Two-mode Dicke model of 20 + 10 qubits

Qubits with Pauli matrices X, Y, Z form groups of N = 20 and 10, and Σₛ sums over group s. They couple to two untruncated modes through q = a + a†, q′ = b + b† and yₛ = ΣₛXᵢ/√Nₛ. In units of a's quantum,
H = a†a + 2.25b†b + 0.5Σ₁Zᵢ + 2Σ₂Zᵢ + 0.3qy₁ + 0.4qy₂ − 0.5q′y₁ + 0.6q′y₂.
Enclose the ground energy E over all spin sectors, and ⟨q²⟩.

Bounds and percentage ranges are rounded outwards (lower ends down, upper ends up), and product states' energies are rounded up. Gaps and percentage errors come from the printed numbers.

With |A|² = A†A, a†a = |a − a†|²/4 + q²/4 − 1/2, so the commuting coordinates x = (q, q′, y₁, y₂) have the potential xᵀKx/4, with K = [1, 0, 0.6, 0.8; 0, 2.25, −1, 1.2; 0.6, −1, 0, 0; 0.8, 1.2, 0, 0]. The qubits' splittings are Δ = 1, 4. If each group were an oscillator (Holstein–Primakoff), the squared frequencies would be the eigenvalues of diag(1, 2.25, 1, 4)(K + diag(0, 0, 1, 4)), so z⁴ − 23.0625z³ + 105.995z² − 95.79z + 10.7136 = 0 and z ≈ 0.130, 1.02, 4.68, 17.2. The unrounded roots estimate E as (Σ√z − 8.25)/2 − 30 ≈ −30.2822. A product state with ⟨X⟩ = 0, 0, and each mode in its best Gaussian state, gives E ≤ −30.0000. Ritz's method on 18480 permutation-symmetric states about it gives E ≤ −30.2723, a gain of C ≈ 0.272.

From below, subtract |A|²/4 for one operator A on each mode and each qubit, as if the ground state were a Gaussian in x.
For a: A = (a − a†) + 0.879q − 0.004q′ + 0.351y₁ + 0.165y₂. Its commutator leaves (0.879 − 1)/2 = −0.0605.
For b: A = 1.5(b − b†) − 0.006q + 1.404q′ − 0.528y₁ + 0.299y₂. Its commutator leaves (2.106 − 2.25)/2 = −0.072.
For a qubit of group 1: A = −icY + 1.02(X − y₁/√20) + (0.342q − 0.343q′ + 0.796y₁ + 0.02y₂)/√20. Its own X has the weight 1.02 + (0.796 − 1.02)/20 = 1.0088, so c = 1/1.0088 ≈ 0.99128 makes the commutator supply 0.5Z. In the sum over the group, Σ(X − y/√N)² = N − y² and its cross terms cancel, so the group costs 20(c² + 1.02²)/4 ≤ 10.1152.
For a qubit of group 2: A = −icY + 2.008(X − y₂/√10) + (0.328q + 0.397q′ + 0.042y₁ + 1.977y₂)/√10. Its own X has the weight 2.008 + (1.977 − 2.008)/10 = 2.0049, so c = 4/2.0049 ≈ 1.99511, and the cost is 10(c² + 2.008²)/4 ≤ 20.0314.
Let W's rows be the linear forms in x that end each A. What is left of K is
K + diag(0, 0, 1.02², 2.008²) − WᵀW = [0.002775, −0.00097, 0.002295, 0.001463; −0.00097, 0.00351, −0.00093, 0.002855; 0.002295, −0.00093, 0.003035, 0.001003; 0.001463, 0.002855, 0.001003, 0.006509].
That is positive semidefinite, with the nonzero pivots 0.0028, 0.0032, 0.0011, 0.0022, so E ≥ −0.0605 − 0.072 − 10.1152 − 20.0314 = −30.2791.

With more digits, and with parts of W left out:
restriction | lower bound | gap/C | time
no x in the modes' A (adiabatic) | −31.626 | 5.0 | 10 ms
W diagonal | −31.751 | 5.4 | 10 ms
no q or q′ in the qubits' A | −30.614 | 1.3 | 10 ms
no y in the modes' A | −30.587 | 1.2 | 20 ms
no restriction | −30.2752 | 0.011 | 20 ms
The oscillator estimate is too low by 2.5% to 3.7% of C.

Re-optimized squares give H + 0.05q² ≥ −30.2094 and H − 0.05q² ≥ −30.3598. Subtracting E ≤ −30.2723 and dividing shows 1.258 ≤ ⟨q²⟩ ≤ 1.75 in the ground state, where a's vacuum has 1.

With one thing changed, and C taken afresh in each row:
change | product state's ⟨X⟩ | its energy | oscillator estimate | E | gap/C
mode–qubit couplings × 0.25 | 0, 0 | −30.0000000 | −30.0133762 | [−30.0133714, −30.0133688] | 1.9e-4
× 0.5 | 0, 0 | −30.000000 | −30.055574 | [−30.055466, −30.055429] | 6.7e-4
× 0.75 | 0, 0 | −30.00000 | −30.13487 | [−30.13405, −30.13375] | 0.0022
× 1.5 | 0.836, −0.123 | −31.856 | unstable | [−32.356, −32.191] | 0.49
× 2 | 0.954, −0.691 | −39.204 | unstable | [−39.737, −39.418] | 1.5
each N × 4 | 0, 0 | −120.00000 | −120.28217 | [−120.28026, −120.27927] | 0.0035
each N × 20 | 0, 0 | −600.00000 | −600.28217 | [−600.28179, −600.28155] | 8.5e-4